A particle in a wavy disc with the harmonics 4 and 6

A hard wall follows (ρ cos t, ρ sin t), with ρ = 1 + 0.1 cos 4t + 0.02 cos 6t. Bound the lowest eigenvalue λ of the continuum −∇² inside.

Bounds, including those on the sums u and v, are rounded outwards (lower ones down, upper ones up). Percentages come from the printed bounds.

The area is 1.0052π, so Faber–Krahn gives λ ≥ 5.753. In polar coordinates, these two sums solve −∇²ψ = k²ψ exactly, for k = 2.42 and 2.49:

u = J₀(2.42r) − 0.04 J₂(2.42r) cos 2θ + 1.9 J₄(2.42r) cos 4θ + 6.1 J₆(2.42r) cos 6θ − 240 J₈(2.42r) cos 8θ
v = J₀(2.49r) − 0.01 J₂(2.49r) cos 2θ + 1.8 J₄(2.49r) cos 4θ + 5.1 J₆(2.49r) cos 6θ − 190 J₈(2.49r) cos 8θ

Along the part of the wall that symmetry doesn't repeat, with each term rounded to four decimals and left out if that gives zero:

t | r | u on the wall | v on the wall
0° | 1.120 | −0.1470 − 0.0188 + 0.1827 + 0.0402 − 0.0551 = 0.0020 | −0.1804 − 0.0048 + 0.1896 + 0.0392 − 0.0541 = −0.0105
7.5° | 1.101 | −0.1263 − 0.0180 + 0.1496 + 0.0258 − 0.0242 = 0.0069 | −0.1602 − 0.0046 + 0.1554 + 0.0253 − 0.0237 = −0.0078
15° | 1.050 | −0.0686 − 0.0156 + 0.0740 + 0.0169 = 0.0067 | −0.1036 − 0.0040 + 0.0770 + 0.0166 = −0.0140
22.5° | 0.986 | 0.0099 − 0.0121 − 0.0140 + 0.0208 = 0.0046 | −0.0257 − 0.0031 − 0.0138 + 0.0205 = −0.0221
30° | 0.930 | 0.0824 − 0.0081 − 0.0490 − 0.0143 + 0.0066 = 0.0176 | 0.0471 − 0.0021 − 0.0512 − 0.0141 + 0.0065 = −0.0138
37.5° | 0.899 | 0.1236 − 0.0040 − 0.0755 − 0.0084 − 0.0051 = 0.0306 | 0.0887 − 0.0010 − 0.0790 − 0.0082 − 0.0051 = −0.0046
45° | 0.900 | 0.1226 − 0.0874 − 0.0103 = 0.0249 | 0.0877 − 0.0915 − 0.0102 = −0.0140
52.5° | 0.928 | 0.0857 + 0.0042 − 0.0841 + 0.0100 − 0.0065 = 0.0093 | 0.0504 + 0.0011 − 0.0879 + 0.0098 − 0.0064 = −0.0330
60° | 0.970 | 0.0302 + 0.0084 − 0.0566 + 0.0181 + 0.0092 = 0.0093 | −0.0054 + 0.0022 − 0.0591 + 0.0178 + 0.0091 = −0.0354
67.5° | 1.014 | −0.0254 + 0.0124 + 0.0164 + 0.0259 = 0.0293 | −0.0608 + 0.0032 + 0.0161 + 0.0255 = −0.0160
75° | 1.050 | −0.0686 + 0.0156 + 0.0740 + 0.0169 = 0.0379 | −0.1036 + 0.0040 + 0.0770 + 0.0166 = −0.0060
82.5° | 1.072 | −0.0946 + 0.0177 + 0.1374 − 0.0224 − 0.0198 = 0.0183 | −0.1293 + 0.0045 + 0.1429 − 0.0219 − 0.0195 = −0.0233
90° | 1.080 | −0.1032 + 0.0184 + 0.1624 − 0.0329 − 0.0418 = 0.0029 | −0.1377 + 0.0047 + 0.1688 − 0.0322 − 0.0411 = −0.0375

A fine grid with a bound on the second derivative proves u ≥ 0.0019 and v ≤ −0.0045 on the whole wall. As v(0) = 1, a nodal domain of v lies inside, so λ ≤ 2.49² = 6.2001. If u were negative somewhere inside, that nodal domain would have the level 2.42², and so by Faber–Krahn an area of at least 0.9874π. For r ≤ 0.15, |Jₘ(x)| ≤ (x/2)ᵐ/m! gives u ≥ J₀(0.363) − 0.001 > 0. The remaining area 0.9827π is too small. So u is positive, and by Barta λ ≥ 2.42² = 5.8564. Linear programs for the coefficients, which must leave a margin for the gaps in the grid, give:

highest order | lower | upper | gap/upper | time
0 | 4.61 | 7.21 | 36% | 0.2 s
2 | 4.78 | 7.14 | 33% | 0.3 s
4 | 5.70 | 6.36 | 10% | 0.3 s
8 | 5.90 | 6.15 | 4.1% | 0.5 s
14 | 5.993 | 6.052 | 0.97% | 0.7 s
22 | 6.015 | 6.030 | 0.25% | 1.0 s
34 | 6.0200 | 6.0252 | 0.086% | 1.4 s

The best lower bound, 6.0200, beats Faber–Krahn by 4.6%.